Closed-walk bounds for the Γ-matrix Kitaev model on a four-coordinated tetragonal net, K = (1, 3)

Spins 3/2, each with five anticommuting Hermitian matrices Γ that square to 1, sit on an infinite four-coordinated tetragonal net. Its 3D cell has four sites (A1 to A4), and A3(0,0,1) is A3 shifted by (0,0,1) cells. Each cell's eight bonds form two symmetry classes:
class 1, K₁ = 1: A1–A3, A1–A3(0,0,1), A2–A4, A2–A4(0,0,1) (making chains)
class 2, K₂ = 3: A1–A2, A1–A4(0,−1,2), A2–A3(−1,0,−1), A3–A4(1,−1,−1) (making chains)
A site uses a different Γ for each of its bonds in H = Σ K ΓᵢΓⱼ. Bound the ground-state energy per site, e, without assuming a flux sector.

Bounds are rounded outwards (lower ones down, upper ones up). Gaps come from the printed bounds.

Kitaev's mapping turns H into free Majorana fermions with conserved bond signs uᵢⱼ = −uⱼᵢ = ±1. For the best signs, e = −⟨|ε|⟩/2, averaged over the eigenvalues ε of Mᵢⱼ = iKuᵢⱼ. Row sums show |ε| ≤ 8. The moments μₙ = ⟨εⁿ⟩ count closed walks, and odd loops cancel against their reverses. Let w₁, w₂ be the mean product of iu around these loops, from −1 (π flux) to 1:
w₁: A1–A2–A4(0,0,1)–A2(0,0,1)–A1(0,0,1)–A3(0,0,1), four hexagons a cell
w₂: A1–A2–A4(0,0,1)–A2(0,0,1)–A1(0,0,1)–A4(0,−1,3)–A2(0,−1,2)–A4(0,−1,2), four octagons a cell
With ΣK² = 20 at A1,
  μ₂ = 20
  μ₄ = 636
  μ₆ = 23240 + 108w₁
  μ₈ = 912364 + 14112w₁ + 1296w₂
  μ₁₀ = 37467000 + 1221660w₁ + 194400w₂ + 239940v
where −1 ≤ v ≤ 1 averages the 52 further loops a cell that 10 steps can trace.

Cauchy–Schwarz gives e ≥ −√μ₂/2 ≥ −2.2361. An even polynomial that touches t = |ε| from above at 3 and 6 uses more:
  32076 + 6075t² − 108t⁴ + t⁶ − 26244t = (t − 3)²(t − 6)²(99 + 18t + t²) ≥ 0.
Averaging gives 26244⟨|ε|⟩ ≤ 108128 + 108w₁, which is at most 108236, at w₁ = 1. So e ≥ −27059/13122 > −2.0622.

For a trial sector, take u = 1 along each bond as listed, but −1 on A2–A4 and A1(0,1,0)–A3(0,1,1), repeated by (1,1,0), (1,−1,−1) and (0,0,1). Then w₁ = 0 and w₂ = −1, and this sector has μ₄ = 636 and μ₆ = 23240. Hölder's inequality gives e ≤ −√(μ₂³/μ₄)/2 ≤ −1.7733, and polynomials under |ε| of degree 8, 12 and 32 give −1.9124, −1.9619 and −2.0000. An uncertified band sum is −2.0061.

Any even polynomial above |ε| on [0, 8] bounds e from below once every loop is given its worst flux. A linear program picks one of each degree, and Sturm's theorem checks it. The last two columns describe the uncertified optimum, and like the gap they use the loop relations.
degree | loop types | e ≥ | with loop relations | relative gap to −2.0000 | touches at t | w₁, w₂
2 | 0 | −2.2361 | −2.2361 | 12% | 4.5 | –
4 | 0 | −2.1397 | −2.1397 | 7.0% | 3.8, 8.0 | –
6 | 1 | −2.0590 | −2.0590 | 3.0% | 2.6, 6.2 | 1
8 | 2 | −2.0438 | −2.0426 | 2.1% | 2.3, 5.9, 8.0 | 0, −1
10 | 12 | −2.0307 | −2.0299 | 1.5% | 2.0, 5.2, 6.9 | 1, 1
12 | 51 | −2.0273 | −2.0247 | 1.2% | 1.8, 4.8, 6.5, 8.0 | 1, 1
14 | 277 | −2.0226 | −2.0190 | 0.95% | 1.6, 4.0, 6.0, 7.3 | 1, 1
Two loops of type 1 merge into one of type 2, whose sign is their product. That relation requires 2w₁ − w₂ ≤ 1. Without the relations, the optimum at degree 8 has w₁ = 1 and w₂ = −1, which makes the left side 3.

The best lower bound is the table's entry for degree 14 with loop relations, from a separate polynomial that isn't printed. So −2.0190 ≤ e ≤ −2.0000. The 0.019 between the bounds is too wide for this energy argument to fix the sign of w₁ or w₂.